Nine quantum particles joined as a chain of nine: bounds from springs

Nine distinguishable particles of mass 1 move in the three-dimensional continuum at zero total momentum. They are bonded along 12, 23, 34, 45, 56, 67, 78, 89, and H = Σpᵢ²/2mᵢ + Σ_bonds v(r), with ħ = 1. Bound the ground-state energy E for v = −1/r and v = r.

Bounds are rounded outwards (lower ones down, upper ones up), and the constants in their formulas in the safe direction. Percentages come from the printed numbers.

If the kinetic energy is at least Σap², with each p conjugate to its bond, then E is at least the sum of the lowest levels e(a) of ap² + v. The naive split divides each particle's 1/2m equally among its bonds. Any springs kr²/2 on the bonds give a split that wastes nothing: if their ground state has ⟨r²⟩ = (3/2)D on a bond, then a = kD²/2 and p = Σₗ⟨rₗ·r⟩pₗ/⟨r²⟩ (optimized Hall–Post). In the tables D, a and e are rounded down in turn, and sums count each bond of a row. For k = 1 the normal modes' z = ω² solve (z − 1)(z − 3)(z³ − 6z² + 9z − 1)(z³ − 6z² + 9z − 3) = 0, and are 0.121, 0.468, 1, 1.65, 2.35, 3, 3.53, 3.88, so Σω = ΣD ≈ 10.43.
bonds | naive a | D | a
12, 89 | 1/2 + 1/4 = 3/4 | 1.358202 | 0.922356
23, 78 | 1/4 + 1/4 = 1/2 | 1.293791 | 0.836947
34, 67 | 1/4 + 1/4 = 1/2 | 1.283000 | 0.823044
45, 56 | 1/4 + 1/4 = 1/2 | 1.280031 | 0.819239

For v = −1/r, scaling gives e(a) = −0.25/a. The best springs obey k ∝ 1/D^(3/2), solved by iteration (0.08 s) and rounded.
bond | naive e | e at k = 1 | tuned k | D | a | e
12 (×2) | −0.3334 | −0.2711 | 0.73 | 1.5798 | 0.9109 | −0.2745
23 (×2) | −0.5000 | −0.2988 | 0.93 | 1.3464 | 0.8429 | −0.2966
34 (×2) | −0.5000 | −0.3038 | 0.98 | 1.2978 | 0.8252 | −0.3030
45 (×2) | −0.5000 | −0.3052 | 1 | 1.2813 | 0.8208 | −0.3046
Summing over bonds gives E ≥ −3.6668 (naive), −2.3578 (k = 1) and −2.3574 (tuned k). Parabolas α + 0.0198 kr²/2 that touch v lie above it, so envelope theory gives Σα + (3/2)Σω ≤ −3.1407 + 14.8763 × √0.0198, and E ≤ −1.0474. A Gaussian with variances sD has ⟨H⟩ ≤ 3.7191/s − 5.4552/√s, so E ≤ −2.0004 at s = 1.86. Write it as exp(−ρ²/4s). Any function of this hyperradius ρ sees at most −0.61985∇² − 25.879/ρ in 24 dimensions, the operator that reproduces those terms, so E ≤ −2.0424. On a tree, a product of two-body ground states has no cross terms, so E ≤ 8 e(1) ≤ −2.0000.
Thus −2.3574 ≤ E ≤ −2.0424. Relative to the best upper bound, the three splits fall short by 80%, 15% and 15%, and the envelope misses by 49%. Tuning the springs closes under 1% of the gap left at k = 1.

For v = r, scaling gives e(a) ≥ 2.3381 a^(1/3). The best springs obey k ∝ 1/√D, solved by iteration (0.08 s) and rounded.
bond | naive e | e at k = 1 | tuned k | D | a | e
12 (×2) | 2.124 | 2.27594 | 0.96 | 1.385157 | 0.920956 | 2.27479
23 (×2) | 1.855 | 2.20341 | 0.99 | 1.300804 | 0.837585 | 2.20397
34 (×2) | 1.855 | 2.19114 | 1 | 1.283455 | 0.823628 | 2.19166
45 (×2) | 1.855 | 2.18776 | 1 | 1.280105 | 0.819334 | 2.18784
Summing over bonds gives E ≥ 15.378 (naive), 17.71650 (k = 1) and 17.71652 (tuned k). Parabolas α + 0.648 kr²/2 that touch v lie above it, so envelope theory gives Σα + (3/2)Σω ≤ 6.253 + 15.544 × √0.648, and E ≤ 18.766. A Gaussian with variances sD has ⟨H⟩ ≤ 3.8859/s + 14.623 √s, so E ≤ 17.768 at s = 0.656. Functions of its hyperradius see at most −0.64765∇² + 3.0162 ρ in 24 dimensions, so E ≤ 17.760. On a tree, a product of two-body ground states has no cross terms, so E ≤ 8 e(1) ≤ 18.705, as e(1) ≤ 2.33811.
Thus 17.71652 ≤ E ≤ 17.760. Relative to the best upper bound, the three splits fall short by 13%, 0.24% and 0.24%, and the envelope misses by 5.7%. Tuning the springs closes under 1% of the gap left at k = 1.